Stretching zero-point energy of mercaptoacetonitrile

Consider the 6 bonds of mercaptoacetonitrile (SMILES N#CCS), with the dihedral C–C–S–H near 65°, leaving out all other motion: 1 is C–S (1.842 Å, a = 1.59 Å⁻¹); 2 is C–C (1.461 Å, a = 1.89 Å⁻¹); 3 is C–N (1.159 Å, a = 2.15 Å⁻¹); 4 is S–H (1.353 Å, a = 1.74 Å⁻¹); 5 is C–H (1.101 Å, a = 1.94 Å⁻¹); 6 is C–H (1.101 Å, a = 1.96 Å⁻¹). With Δrᵢ a bond's extension and aᵢ its Morse parameter, let xᵢ = aᵢΔrᵢ ∈ ℝ, pᵢ = −i∂/∂xᵢ and yᵢ = 1 − exp(−xᵢ). Wilson's kinetic matrix and B3LYP/def2-SVP force constants, rounded and without couplings under 0.4%, give symmetric matrices g and f. In cm⁻¹, H = p·gp + y·fy, with

p·gp = 4.884p₁² + 10.04p₂² + 12.06p₃² + 52.24p₄² + 68.24p₅² + 69.65p₆² − 3.434p₁p₂ − 0.3074p₁p₄ − 2.29p₁p₅ − 3.079p₁p₆ − 11.41p₂p₃ − 3.436p₂p₅ − 3.526p₂p₆ − 3.187p₅p₆,
y·fy = 29960y₁² + 37240y₂² + 108700y₃² + 34220y₄² + 35570y₅² + 34680y₆² + 5181y₁y₂ − 721.8y₁y₃ + 1069y₁y₅ + 1143y₁y₆ + 1459y₂y₃ + 1541y₂y₅ + 1613y₂y₆ + 384.8y₅y₆.

Bound its lowest eigenvalue E. All claims are about this model, not about experiment.

Bounds, including any figure marked "at least", are rounded outwards (lower ones down, upper ones up); within lower bounds, ε and d·η/2 are rounded up, and the bonds' energies down. The percentages below come from the printed numbers.

Uncoupled, each bond would be a Morse oscillator with energy √(gᵢᵢfᵢᵢ) − gᵢᵢ/4, in all 381.303 + 608.955 + 1141.940 + 1323.971 + 1540.918 + 1536.763 = 6533.850. Since |2gᵢⱼpᵢpⱼ| ≤ ε(gᵢᵢpᵢ² + gⱼⱼpⱼ²) for ε = |gᵢⱼ|/√(gᵢᵢgⱼⱼ), and likewise for f, paying for the cross terms leaves the shares (0.597, 0.102, 0.481, 0.99, 0.847, 0.825) of the gᵢᵢ and (0.88, 0.865, 0.981, 1, 0.955, 0.953) of the fᵢᵢ. So E ≥ 276.53 + 181.37 + 785.04 + 1317.39 + 1386.76 + 1363.71 = 5310.8, and with one quantum in bond 2 the next level is at least 5672.

Completing a square with any vector field F(x) gives p·gp ≥ div F − F·g⁻¹F. Take F = N(y − η) for a matrix N with diagonal d, so that div F = Σdᵢ(1 − yᵢ), and put η = f⁻¹d/2. What remains is a quadratic form, and

E ≥ tr N − d·η/2 whenever f − Nᵀg⁻¹N ⪰ 0.

For N = diag(252.4, 283, 802.1, 1332.5, 1470.8, 1456.6) that matrix has the pivots 15400, 25000, 21000, 222, 2290, 3.32, and E ≥ 5597.4 − 45.41. The choice N = √(gf) makes the matrix vanish. Its trace is half the sum of the harmonic frequencies 707.6, 1018.9, 2386.5, 2674.1, 3082.1, 3139.6, which before their rounding is at least 6504.34. It has d = (371.36, 562.15, 1123.55, 1337.03, 1557.11, 1553.15) and η = (0.00492, 0.00618, 0.00514, 0.0195, 0.0216, 0.0220), whose unrounded values give d·η/2 ≤ 52.51.

From above, take the product of exp(−bᵢ(1 − mᵢ)xᵢ + bᵢyᵢ), with b = (78.32, 60.9, 94.94, 25.59, 22.83, 22.31) and means ⟨y⟩ = m = (0.00505, 0.00683, 0.00524, 0.0195, 0.0216, 0.022). Its energy is 3240.77 (kinetic) + 3241.33 (variances) + 52.99 (m·fm). Ritz's method multiplies it by polynomials in y. Each distance below is to the best opposite bound, 6451.83 or 6452.06, relative to the anharmonic correction 52.51.

method | bound | distance | time
N diagonal | ≥ 5551.99 | 1710% | 30 ms
N on bonds that meet (22 entries) | ≥ 6429.1 | 44% | 40 ms
N full (36 entries) | ≥ 6451.83 | 0.44% | 10 ms
degree 0 (1 function) | ≤ 6535.1 | 159% | 40 ms
degree 2 (28 functions) | ≤ 6457.7 | 11% | 40 ms
degree 4 (210 functions) | ≤ 6452.50 | 1.3% | 60 ms
degree 6 (924 functions) | ≤ 6452.09 | 0.50% | 80 ms
degree 8 (3003 functions) | ≤ 6452.06 | 0.44% | 100 ms

Temple's inequality cannot start, since 5672 is 780 below the trial energy. So 6451.83 ≤ E ≤ 6452.06 for mercaptoacetonitrile, and the uncoupled value is too high by at least 81.

Forcing some entries of N to zero, and maximizing its trace again, shows what the 5 kinds of pair with the largest |NᵢⱼNⱼᵢ| are worth; the loss is the fall in the lower bound. Couplings are relative to the geometric mean of the diagonal, and the correlation of the y's is the Ritz state's.

pairs | bonds | in g | in f | correlation | loss
(2,3) | C–C, C–N | −0.518 | 0.011 | −0.273 | 440
(1,2) | C–S, C–C | −0.245 | 0.078 | −0.175 | 83
(1,3) | C–S, C–N | 0 | −0.006 | −0.008 | 21
(5,6) | C–H, C–H | −0.023 | 0.005 | −0.014 | 28
(2,5) | C–C, C–H | −0.066 | 0.021 | −0.040 | 18

For other masses, recalculate the full N, and the Ritz value at degree 8 with b and m adapted to the new g. A deuteron on bond 4 makes g₄₄ = 26.94 and 6081.26 ≤ E ≤ 6081.49. A deuteron on bond 5 makes g₅₅ = 36.79 and 6043.46 ≤ E ≤ 6043.69. A deuteron on bond 6 makes g₆₆ = 37.55 and 6044.08 ≤ E ≤ 6044.31. In this model deuterium therefore prefers bond 5 (C–H), by at least 0.39 cm⁻¹.

Gaps and ratios use the printed bounds unless stated. Intermediate decimals and uncertified values are each rounded from full precision. The final lower bound is that of the full N, kept to eight decimals.